Band bottom of a rectangular array of antidots with plane group p2gg

A particle in the infinite continuum has H = −∇²/(4π²) + V. The cell is spanned by perpendicular vectors of lengths 1 and 1.5. With centres in fractional coordinates, V = 2 in discs of radius 0.2 centred at (0.2, 0.3), (0.3, 0.8), (0.7, 0.2) and (0.8, 0.7); and V = 0 elsewhere. Bound its least energy E₀.

Bounds are rounded outwards (lower ones down, upper ones up), and each term in a sum's upper bound is rounded up. Percentage widths come from the printed numbers.

The discs fill f = 4×π×0.2²/1.5 ≈ 0.335103 of the cell. So ⟨V⟩ ≈ 0.6702, its variance is σ² ≈ 0.89124, and 0 ≤ E₀ ≤ 0.671. Wave vectors are listed in the reciprocal basis, so exp(2πi G·r) is periodic for integers G = (h, j), and |G|² = h² + (4/9)j². The ground state is periodic, and every wave but the constant has kinetic energy t = |G|² ≥ 4/9. Temple's bound fails, since 4/9 doesn't exceed ⟨V⟩. Capping all those t at 4/9 lowers H to 4/9 + V minus 4/9 times the projector on the constant. So E is a lower bound if 4/9 + V − E is positive, with harmonic mean at least 4/9. At E = 0.128 that mean is 1/(0.335103/(4/9 + 1.872) + 0.664897/(4/9 − 0.128)) ≈ 0.4453.

The Fourier coefficients are V(G) = V f F S, where F = 2J₁(x)/x at x = 2π|G| × radius, and S is the mean of exp(−2πi G·r) over the centres. Let w sum |V(G)|² over a set of equivalent G, so that by Parseval the w total σ². Among the first shells, it vanishes for (0, 1), (1, 0) and (0, 3). Off the constant, H ≥ t, so by the Schur complement any E below 4/9 with Σ w/(t − E) ≤ ⟨V⟩ − E is a lower bound. Try E = 0.305, with F and w calculated from unrounded values:

G | count | t | x | F | S | w | w/(t − 0.305) ≤
(1, 1) | 4 | 13/9 | 1.51 | 0.741 | −0.095 | 0.00899 | 0.0079
(0, 2) | 2 | 16/9 | 1.68 | 0.688 | −0.809 | 0.2782 | 0.1889
(1, 2) | 4 | 25/9 | 2.09 | 0.543 | 0.559 | 0.1657 | 0.0671
(2, 0) | 2 | 4 | 2.51 | 0.393 | −0.809 | 0.09079 | 0.0246
(2, 1) | 4 | 40/9 | 2.65 | 0.345 | −0.559 | 0.06677 | 0.0162

The remaining 0.281, or 32% of σ², has t ≥ 5 and adds at most 0.0599. The total, 0.3646, is under ⟨V⟩ − E ≥ 0.3652, so E₀ ≥ 0.305, which beats 0.128.

Now keep all waves below t = Λ, and write [g] for a function's matrix in them. Schur's bound subtracts ([V²] − [V]²)/(Λ − E) from [V]. Capping the kinetic energy at Λ replaces [V] by [1/(Λ + V − E)]⁻¹ − Λ + E, since a positive g is at least [1/g]⁻¹. Either way, E is a lower bound if t plus that matrix has no eigenvalue below E.

waves | Λ | Ritz (upper) | Schur | capped | width/(⟨V⟩ − E₀) | time
1 | 4/9 | 0.68 | −0.40 | 0.12 | 255% | 7 ms
9 | 16/9 | 0.67 | 0.13 | 0.34 | 150% | 30 ms
27 | 52/9 | 0.458 | 0.424 | 0.430 | 13% | 23 ms
65 | 136/9 | 0.4552 | 0.4447 | 0.4455 | 4.4% | 42 ms
199 | 388/9 | 0.4513 | 0.4494 | 0.4495 | 0.82% | 0.2 s
599 | 128 | 0.45073 | 0.45038 | 0.45039 | 0.15% | 2.5 s

So 0.45039 ≤ E₀ ≤ 0.45073. From 65 waves on, the width falls about as Λ^−1.6. The Ritz state has kinetic energy 0.16, and 14% of its weight in the discs, which fill 34%.

Second-order perturbation theory has Σw/t ≈ 0.0062 + 0.1565 + 0.0597 + 0.0227 + 0.0150, plus at most 0.0562. Its energy, in [0.353, 0.411], is provably too low.

At other strengths:

V scaled by | ⟨V⟩ | capped, one wave | E₀ from 199 waves
−1 | −0.670 | −1.728 | [−0.9678, −0.9649]
0.25 | 0.168 | 0.086 | [0.1509, 0.1512]
1 | 0.670 | 0.128 | [0.4495, 0.4513]
4 | 2.681 | 0.143 | [0.837, 0.850]